He₂³⁺ at a bond length of 0.4 in a spheroidal cavity and in an electric field: a lower bound from the local energy, built term by term

An electron moves around two fixed nuclei on the z axis: A, of charge 2, at z = −0.2, and B, of charge 2, at z = 0.2. Its distances are a from A and b from B. An electric field of 2.5 is parallel to z. A hard wall confines it to a + b ≤ 1.6. E is the ground-state energy. In atomic units, without the constant Coulomb energy between A and B,
  H = −∇²/2 + V, with V = −2/a − 2/b + 5z/2.
A large variational calculation gives E ≈ −4.38171 (computed). The task is to prove a lower bound without a basis set.

The configurations are |a − b| ≤ 0.4 ≤ a + b ≤ 1.6. Let c = (a² + b² − 0.16)/(2ab), the cosine of the angle between the directions to A and B. Also z = (a² − b²)/0.8. The lowest state is unique and has no nodes, so it is a function of a and b. With Δ = ∇²,
  |∇a|² = 1, |∇b|² = 1, ∇a·∇b = c, Δa = 2/a, Δb = 2/b.

The local energy of φ = exp(−S) is
  W = Hφ/φ = V + ΔS/2 − |∇S|²/2.
For any state ψ of this form, integration by parts gives ⟨ψ|H − W|ψ⟩ = ∫|∇ψ − ψ∇φ/φ|²/2 ≥ 0, so E ≥ inf W (Barta's inequality). Here S must be finite inside the region. It may have cusps, but no kink across a surface, which would add a delta function to W. W is concave in the coefficients of S, so optimizing them is a convex problem with one constraint for each configuration, and only a few constraints are active. Adding a multiple of f to S changes W at the rate Δf/2 − ∇S·∇f. It can raise the best bound by at most its coefficient times the sum of these rates, weighted by the active constraints' Lagrange multipliers. Limits are for ε → 0⁺. Where W diverges, the constraint is that its leading coefficient is not negative, and the rates are those of that coefficient. The rates use the printed coefficients. Multipliers and optimized values are only computed. The multipliers add up to 1, apart from those where W diverges, and negligible ones are left out. “Proved” means that W ≥ the bound, with its denominators cleared, was verified rigorously for all configurations by Bernstein subdivision. Proved bounds are rounded down, and the gaps and their percentages come from the bounds and E as printed.

Start with S = αa + βb + γ ln(1.6 − a − b), for which
  W = (α − 2)/a + (β − 2)/b + 5z/2 − γ/(a(1.6 − a − b)) − γ/(b(1.6 − a − b)) − γ/(1.6 − a − b)² − γc/(1.6 − a − b)² − (α − γ/(1.6 − a − b))²/2 − (β − γ/(1.6 − a − b))²/2 − c(α − γ/(1.6 − a − b))(β − γ/(1.6 − a − b)).
With γ = −0.6, β = 1.5 and α = 1.5, E ≥ −8.3 is proved, which leaves a gap of 3.9 to the computed E.
At the optimum, the active constraints are:
  (1) a = 0.37, b = 0.77 (on the axis, on the side of A): multiplier 1
  (2) a = 0.4 + ε, b = ε (at B): εW → β − 5γ/6 − 2, multiplier 4.2
  (3) a = ε, b = 0.4 + ε (at A): εW → α − 5γ/6 − 2, multiplier 2.8
Constraint (1) lies on a = b − 0.4, where
  W = (β − 2)/b − (5b − 1)/2 − γ/(2b(1 − b)) − 5γ/(2(1 − b)(5b − 2)) − γ/(2(1 − b)²) + 5(α − 2)/(5b − 2) − (α + β − γ/(1 − b))²/2.

Each new term comes from a scan of simple ones, with constants sized from the variational wave function. Every candidate in turn is added, with all the coefficients roughly optimized, and one is picked by how much of the gap it closes, with a penalty for a long Δf. The other candidates shown are sampled afterwards, favouring those that gain, but leaving out any that beat it or nearly tie. Pairs of the candidates shown are tried too, though some may be skipped. A pair is kept only if it looks clearly better than those tried that include the term picked and have no tiny coefficient. The search also tries dropping a term that it added earlier, or changing any constant in it. These tries are reported only when they are adopted.

Round 1. About 55 candidates are tried for a term δf, including these:
  f = (a − b)³, Δf = −6a²/b + 30a + 6b²/a − 30b − 12ac + 12bc.
  f = ln(1.4 + a − b), Δf = 2/(a(1.4 + a − b)) − 2/(b(1.4 + a − b)) + 2(c − 1)/(1.4 + a − b)².
  f = (a − b)⁴, Δf = 8(a − b)³/a − 8(a − b)³/b + 24(1 − c)(a − b)².
  f = ln(0.2 + (a − b)²), Δf = 4(a − b)/(a(0.2 + (a − b)²)) − 4(a − b)/(b(0.2 + (a − b)²)) + 4(1 − c)/(0.2 + (a − b)²) + 8(a − b)²(c − 1)/(0.2 + (a − b)²)².
  f = ln(1 + a² + b²), Δf = 4(79 + 25a² + 25b²)/(25(1 + a² + b²)²).
With all the coefficients optimized again:
  f | rates at (1), (2), (3) | weighted sum | best δ | bound
  (a − b)³ | 0.674, −0.48, 0.48 | 0.002 | no gain (meaning under about 1% of what is left to gain)
  ln(1.4 + a − b) | 1.4, −0.56, 1 | 1.8 | 2.2 | −5.4
  (a − b)⁴ | −0.36, −0.26, −0.26 | −2.2 | −1.8 | −6.0
  ln(0.2 + (a − b)²) | −3.1, −2.2, −2.2 | −19 | −0.14 | −5.7
  ln(1 + a² + b²) | −4.8, 0, 0 | −4.8 | −1.2 | −5.2
Keep ln(1 + a² + b²), so that S = αa + βb + γ ln(1.6 − a − b) + δ ln(1 + a² + b²).
With δ = −1.15, γ = −0.99, β = 1.33 and α = 1.67, E ≥ −5.27 is proved, which leaves a gap of 0.89.
At the optimum, the active constraints are:
  (1) a = 0.26, b = 0.4 (on the side of A): multiplier 0.43
  (2) a = 0.22, b = 0.62 (on the axis, on the side of A): multiplier 0.38
  (3) a = 0.495, b = 0.095 (on the axis, on the side of B): multiplier 0.18
  (4) a = 0.555, b = 0.955 (on the axis, on the side of A): multiplier 0.01

Round 2. About 55 candidates are tried for a term ηf, including these:
  f = ln(0.2 + (a − b)²).
  f = a²/(0.5 + a²), Δf = −4(2a² − 3)/(1 + 2a²)³.
  f = ln(0.5 + a²), Δf = 6/(0.5 + a²) − 4a²/(0.5 + a²)².
  f = a²/(1 + a), Δf = 6/(1 + a) − 6a/(1 + a)² + 2a²/(1 + a)³.
  f = ln(1 + a), Δf = 2/(a(1 + a)) − 1/(1 + a)².
  f = ab/(0.5 + ab), Δf = −2(4 − 75a² − 8ab − 75b² + 50a³b + 50ab³)/(25ab(1 + 2ab)³).
  f = (a − b)³.
With all the coefficients optimized again:
  f | rates at (1), (2), (3), (4) | weighted sum | best η | bound
  ln(0.2 + (a − b)²) | 3.9, −6.5, −19, −1.7 | −4.2 | −0.049 | −5.15
  a²/(0.5 + a²) | 1.7, 1.3, −1.9, −19 | 0.69 | 0.43 | −5.02
  ln(0.5 + a²) | 2.3, 1.7, −2.0, −29 | 0.99 | 0.50 | −4.96
  a²/(1 + a) | 0.90, 0.65, −0.73, −12 | 0.38 | 1.5 | −4.94
  ln(1 + a) | 0.54, −0.099, −1.5, −14 | −0.22 | −2.0 | −4.97
  ab/(0.5 + ab) | 0.42, −0.63, 5.8, −16 | 0.83 | 0.31 | −5.08
  (a − b)³ | −0.51, 1.4, −4.1, 0.36 | −0.42 | −0.048 | −5.24
Keep a²/(1 + a), so that S = αa + βb + γ ln(1.6 − a − b) + δ ln(1 + a² + b²) + ηa²/(1 + a).
With η = 1.4, δ = −1.37, γ = −0.96, β = 1.51 and α = 1.22, E ≥ −4.96 is proved, which leaves a gap of 0.58.
At the optimum, the active constraints are:
  (1) a = 0.263, b = 0.385 (on the side of A): multiplier 0.52
  (2) a = 0.546, b = 0.146 (on the axis, on the side of B): multiplier 0.29
  (3) a = 0.09, b = 0.49 (on the axis, on the side of A): multiplier 0.11
  (4) a = 0.49, b = 0.89 (on the axis, on the side of A): multiplier 0.08

Round 3. About 50 candidates are tried for a term ζf, including these:
  f = b²/(0.1 + b), Δf = 6/(0.1 + b) − 6b/(0.1 + b)² + 2b²/(0.1 + b)³.
  f = ln(1.4 − a + b), Δf = −2/(a(1.4 − a + b)) + 2/(b(1.4 − a + b)) + 2(c − 1)/(1.4 − a + b)².
  f = b², Δf = 6.
  f = ab/(0.5 + ab).
  f = (a − b)⁵, Δf = 10(a − b)⁴/a − 10(a − b)⁴/b + 40(1 − c)(a − b)³.
With all the coefficients optimized again:
  f | rates at (1), (2), (3), (4) | weighted sum | best ζ | bound
  b²/(0.1 + b) | 0.407, 2.87, −1.43, −9.14 | 0.16 | 0.35 | −4.89
  ln(1.4 − a + b) | −0.86, 5.0, −5.0, −0.51 | 0.41 | 0.52 | −4.78
  b² | 1.26, 1.77, −0.490, −15.5 | −0.13 | no gain
  ab/(0.5 + ab) | 0.51, 1.9, 6.7, −7.4 | 0.96 | 0.40 | −4.74
  (a − b)⁵ | −0.025, −0.64, 1.2, 0.12 | −0.057 | −0.24 | −4.93
Some of their pairs, including the one that looked best, as ζf + κg:
  f | g | best ζ, κ | bound
  b²/(0.1 + b) | (a − b)⁵ | 0.35, −0.25 | −4.89
  b² | ab/(0.5 + ab) | −0.20, 0.45 | −4.64
  b²/(0.1 + b) | ab/(0.5 + ab) | 0.20, 0.42 | −4.72
  ln(1.4 − a + b) | b² | 1.5, −0.59 | −4.54
Keep ln(1.4 − a + b) and b², so that S = αa + βb + γ ln(1.6 − a − b) + δ ln(1 + a² + b²) + ηa²/(1 + a) + ζ ln(1.4 − a + b) + κb².
With κ = −0.6, ζ = 1.5, η = 0.02, δ = 0.32, γ = −0.986, β = −0.18 and α = 2.012, E ≥ −4.545 is proved, which leaves a gap of 0.16.
At the optimum, the active constraints are:
  (1) a = 0.344, b = 0.563 (on the side of A): multiplier 0.57
  (2) a = 0.384, b = 0.183 (on the side of B): multiplier 0.41
  (3) a = 0.934, b = 0.534 (on the axis, on the side of B): multiplier 0.02
  (4) a = ε, b = 0.4 + ε (at A): εW → α − 5γ/6 − 5ζ/9 − 2, multiplier 0.7

Round 4. The term a²/(1 + a) now adds little, as the others alone can reach −4.541.
Drop it, so that S = αa + βb + γ ln(1.6 − a − b) + δ ln(1 + a² + b²) + ζ ln(1.4 − a + b) + κb².
With κ = −0.6, ζ = 1.5, δ = 0.33, γ = −0.987, β = −0.187 and α = 2.011, E ≥ −4.544 is proved, which leaves a gap of 0.16.
At the optimum, the active constraints are:
  (1) a = 0.344, b = 0.556 (on the side of A): multiplier 0.59
  (2) a = 0.383, b = 0.179 (on the side of B): multiplier 0.39
  (3) a = 0.936, b = 0.536 (on the axis, on the side of B): multiplier 0.02
  (4) a = ε, b = 0.4 + ε (at A): εW → α − 5γ/6 − 5ζ/9 − 2, multiplier 0.69

Round 5. About 50 candidates are tried for a term ηf, including these:
  f = ln(0.1 + a), Δf = 2/(a(0.1 + a)) − 1/(0.1 + a)².
  f = b²/(0.2 + b²), Δf = −10(5b² − 3)/(1 + 5b²)³.
  f = ln(0.1 + a² + b²), Δf = 8(23 + 50a² + 50b²)/(1 + 10a² + 10b²)².
  f = a²/(0.1 + a), Δf = 6/(0.1 + a) − 6a/(0.1 + a)² + 2a²/(0.1 + a)³.
  f = ln(0.3 + a² + b²), Δf = 8(53 + 50a² + 50b²)/(3 + 10a² + 10b²)².
  f = b/(1 + a), Δf = 2/(b(1 + a)) − 2b/(a(1 + a)²) − 2c/(1 + a)² + 2b/(1 + a)³.
  f = ln(0.05 + a²), Δf = 6/(0.05 + a²) − 4a²/(0.05 + a²)².
With all the coefficients optimized again:
  f | rates at (1), (2), (3), (4) | weighted sum | best η | bound
  ln(0.1 + a) | −4.7, −1.3, −16, 10 | 3.3 | 0.013 | −4.525
  b²/(0.2 + b²) | −2.6, 6.2, −15, 0 | 0.58 | 0.021 | −4.533
  ln(0.1 + a² + b²) | −6.2, 7.7, −38, 0 | −1.4 | −0.044 | −4.498
  a²/(0.1 + a) | −0.80, 0.50, −16, 0 | −0.60 | −0.13 | −4.524
  ln(0.3 + a² + b²) | −3.5, 5.7, −32, 0 | −0.48 | −0.11 | −4.512
  b/(1 + a) | −1.2, 2.4, −5.8, −0.4 | −0.16 | −0.39 | −4.507
  ln(0.05 + a²) | −6.3, −0.83, −33, 0 | −4.7 | −0.012 | −4.513
Keep ln(0.1 + a² + b²), so that S = αa + βb + γ ln(1.6 − a − b) + δ ln(1 + a² + b²) + ζ ln(1.4 − a + b) + κb² + η ln(0.1 + a² + b²).
With η = −0.043, κ = −0.7, ζ = 1.2, δ = 0.41, γ = −0.972, β = 0.13 and α = 1.863, E ≥ −4.502 is proved, which leaves a gap of 0.12.
At the optimum, the active constraints are:
  (1) a = 0.313, b = 0.576 (on the side of A): multiplier 0.43
  (2) a = 0.396, b = 0.19 (on the side of B): multiplier 0.33
  (3) a = 0.284, b = 0.194 (on the side of B): multiplier 0.12
  (4) a = 0.88, b = 0.48 (on the axis, on the side of B): multiplier 0.08
  (5) a = 0.05, b = 0.45 (on the axis, on the side of A): multiplier 0.04

Round 6. About 45 candidates are tried for a term νf, including these:
  f = b²/(0.5 + b), Δf = 6/(0.5 + b) − 6b/(0.5 + b)² + 2b²/(0.5 + b)³.
  f = (a − b)⁵.
  f = ln(0.5 + a²).
  f = ln(0.3 + a), Δf = 2/(a(0.3 + a)) − 1/(0.3 + a)².
  f = b²/(0.2 + b²).
  f = ln(0.5 + ab), Δf = 2a/(b(0.5 + ab)) + 2b/(a(0.5 + ab)) + 2c/(0.5 + ab) − a²/(0.5 + ab)² − b²/(0.5 + ab)² − 2abc/(0.5 + ab)².
  f = (a − b)³.
With all the coefficients optimized again:
  f | rates at (1), (2), (3), (4), (5) | weighted sum | best ν | bound
  b²/(0.5 + b) | −1.28, 2.15, 2.75, −5.50, −0.509 | 0.029 | 0.12 | −4.495
  (a − b)⁵ | −0.063, 0.11, 0.019, −0.12, 2.3 | 0.094 | 0.13 | −4.492
  ln(0.5 + a²) | 0.417, 0.960, 3.45, −12.2, 5.29 | 0.15 | 0.053 | −4.494
  ln(0.3 + a) | −2.43, −0.836, 2.40, −7.76, 43.5 | 0.086 | 0.024 | −4.496
  b²/(0.2 + b²) | −2.6, 5.4, 7.0, −9.3, −2.5 | 0.66 | 0.040 | −4.479
  ln(0.5 + ab) | −1.1, 2.1, 2.1, −12, 16 | 0.15 | 0.11 | −4.488
  (a − b)³ | −0.15, 0.61, 0.70, −0.45, 8.5 | 0.52 | 0.039 | −4.485
Keep b²/(0.2 + b²), so that S = αa + βb + γ ln(1.6 − a − b) + δ ln(1 + a² + b²) + ζ ln(1.4 − a + b) + κb² + η ln(0.1 + a² + b²) + νb²/(0.2 + b²).
With ν = 0.04, η = −0.046, κ = −0.67, ζ = 1.14, δ = 0.4, γ = −0.973, β = 0.094 and α = 1.838, E ≥ −4.483 is proved, which leaves a gap of 0.10.
At the optimum, the active constraints are:
  (1) a = 0.27, b = 0.52 (on the side of A): multiplier 0.55
  (2) a = 0.34, b = 0.14 (on the side of B): multiplier 0.22
  (3) a = 0.87, b = 0.47 (on the axis, on the side of B): multiplier 0.1
  (4) a = 0.56, b = 0.32 (on the side of B): multiplier 0.07
  (5) a = 0.27, b = 0.18 (on the side of B): multiplier 0.03
  (6) a = 0.06, b = 0.46 (on the axis, on the side of A): multiplier 0.03

Round 7. About 40 candidates are tried for a term τf, including these:
  f = a²/(1 + a).
  f = (a − b)²/(0.2 + (a − b)²), Δf = 2(4 − 135a² + 270ab − 135b² + 125a⁴ − 500a³b + 750a²b² − 500ab³ + 125b⁴)/(5ab(1 + 5a² − 10ab + 5b²)³).
  f = ln(0.5 + a²).
  f = ln(0.05 + a²).
With all the coefficients optimized again:
  f | rates at (1), (2), (3), (4), (5), (6) | weighted sum | best τ | bound
  a²/(1 + a) | 0.58, 1.1, −5.6, −1.0, 1.5, 2.3 | 0.045 | 0.26 | −4.471
  (a − b)²/(0.2 + (a − b)²) | −2.0, −3.0, −1.2, −1.9, 10, −18 | −2.3 | −0.0045 | −4.475
  ln(0.5 + a²) | 1.5, 2.7, −11, −2.7, 3.9, 5.1 | 0.4 | 0.13 | −4.450
  ln(0.05 + a²) | −0.406, 3.98, −18.6, −8.75, 10.6, 46.0 | −0.12 | no gain
Keep ln(0.5 + a²), so that S = αa + βb + γ ln(1.6 − a − b) + δ ln(1 + a² + b²) + ζ ln(1.4 − a + b) + κb² + η ln(0.1 + a² + b²) + νb²/(0.2 + b²) + τ ln(0.5 + a²).
With τ = 0.13, ν = 0.06, η = −0.05, κ = −0.47, ζ = 0.95, δ = 0.1, γ = −0.967, β = 0.2607 and α = 1.735, E ≥ −4.453 is proved, which leaves a gap of 0.071.

In all, S = 1.735a + 0.2607b − 0.967 ln(1.6 − a − b) + 0.1 ln(1 + a² + b²) + 0.95 ln(1.4 − a + b) − 0.47b² − 0.05 ln(0.1 + a² + b²) + 0.06b²/(0.2 + b²) + 0.13 ln(0.5 + a²)
gives E ≥ −4.453. The gap is 1.8% of the first one. Optimized, all the terms give −4.450, and leaving out one that was added earlier would give:
  without ln(1 + a² + b²): −4.456
  without ln(1.4 − a + b): −4.67
  without b²: −4.70
  without ln(0.1 + a² + b²): −4.506
  without b²/(0.2 + b²): −4.494